Partition function of an Ising spin glass on a preferential-attachment graph

Spins σ = ±1 on sites a to j have H = −ΣJσσ′ over 16 bonds.
J = 1: ag, bc
J = −1: ae, af, aj, bh, cd, fh, fj
J = 2: ad, de, df, fg
J = −2: ac, ai, ci
Bound ln Z at kT = 3.

Bounds are rounded outwards (lower ones down, upper ones up), and the gaps between them come from the printed numbers.

As a trial state, keep only the tree ad, aj, bh, cd, ci, de, df, fg, fh. Correlations multiply along it, with t₁ = tanh(1/3) = 0.3215 and t₂ = tanh(2/3) = 0.5828, so the other bonds' J⟨σσ⟩ are: ac via d, 2t₁t₂; ae via d, −t₂²; af via d, −t₂²; ag via df, t₂³; ai via dc, −2t₁t₂²; bc via hfd, −t₁³t₂; fj via da, t₁t₂². Gibbs–Bogoliubov adds (2t₁t₂ − 2t₂² − t₁t₂² + t₂³ − t₁³t₂)/T to 10 ln 2 + 5 ln cosh(2/3) + 4 ln cosh(1/3), so ln Z ≥ 8.108. Retuning the tree's correlations gives 8.153, with cd moving most, to −0.50.

If a random tree contains each bond with probability ρ, then H is the mean of tree models with couplings J/ρ, and convexity bounds ln Z from above. With the two trees
ae, af, ag, aj, bc, bh, cd, ci, de
ac, ad, ai, bc, de, df, fg, fh, fj
equally likely, ln Z ≤ 10 ln 2 + 3 ln cosh(4/3) + 5 ln cosh(2/3) + ln cosh(1/3) ≤ 10.146. Weighting all spanning trees by Π|J| makes ρ = |J| times the effective resistance: it runs from about 0.27 on af to about 0.73 on fg. The unrounded values give 10.087.

Any n sites can hold Σρ ≤ n − 1, and within that limit the best ρ evens out |J|/ρ. Taking the densest part each time, and then contracting it, gives the bonds among a, c, d, e, f, g, i, with Σ|J| = 18 for six tree bonds; then aj, fj, with Σ|J| = 2 for one tree bond; then bc, bh, fh, with Σ|J| = 3 for two tree bonds. So ln Z ≤ 10 ln 2 + 6 ln cosh(1) + ln cosh(2/3) + 2 ln cosh(1/2) ≤ 9.982, whatever the signs.

Splitting Z by the relative signs of some spins merges them into one, which feels the sum of their fields. Each line bounds one branch's ln Z with its own best ρ, after any constant ΣJσσ′/T among the merged spins.
a = d: field −3c + e + f + g − 2i − j; 2/3 + 9 ln 2 + 2 ln cosh(7/6) + 3 ln cosh(2/3) + 2 ln cosh(1/2) + ln cosh(1/3) ≤ 8.9544
a = −d: field −c − 3e − 3f + g − 2i − j; −2/3 + 9 ln 2 + 3 ln cosh(1) + 2 ln cosh(5/6) + ln cosh(2/3) + 2 ln cosh(1/2) ≤ 7.9471
a = d = i: field −5c + e + f + g − j; 8 ln 2 + ln cosh(5/3) + 3 ln cosh(2/3) + 2 ln cosh(1/2) + ln cosh(1/3) ≤ 7.4710
a = d = −i: field −c + e + f + g − j; 4/3 + 8 ln 2 + 3 ln cosh(2/3) + 3 ln cosh(4/9) + ln cosh(1/3) ≤ 7.8426
a = −d = i: field −3c − 3e − 3f + g − j; −4/3 + 8 ln 2 + 4 ln cosh(1) + ln cosh(2/3) + 2 ln cosh(1/2) ≤ 6.3947
a = −d = −i: field c − 3e − 3f + g − j; 8 ln 2 + 3 ln cosh(1) + ln cosh(2/3) + 3 ln cosh(4/9) ≤ 7.3411
The table sums Z over these branches and those of further splits, giving each its own retuned tree for the lower bound. The spins are picked greedily for the upper bound, in an untimed search. Gaps are relative to ln Z − 10 ln 2, which by enumeration is 1.553.
spins merged | ln Z ≥ | ln Z ≤ | gap | time
ad | 8.291 | 9.266 | 63% | 0.08 s
adi | 8.376 | 8.771 | 25% | 0.1 s
adif | 8.433 | 8.564 | 8.4% | 0.2 s
adifb | 8.483 | 8.484 | 0.064% | 0.04 s

Of six rings of 3 bonds, aci, ade, adf, afg and afj are frustrated; of seven rings of 4 bonds, acde, acdf and adci are frustrated. Enumeration gives the levels −13 (×14), −11 (×14), −9 (×54), −7 (×74), … and ln Z = 8.484. Bethe's choice ρ = 1 gives 8.875, which the bounds already show to be too high. At other temperatures, without branching, ln Z is bounded as follows.
T | tree ≥ | exact | reweighted ≤
12 | 7.01 | 7.05 | 7.15
6 | 7.26 | 7.38 | 7.77
3/2 | 11.42 | 11.83 | 16.46
3/4 | 19.59 | 20.06 | 31.41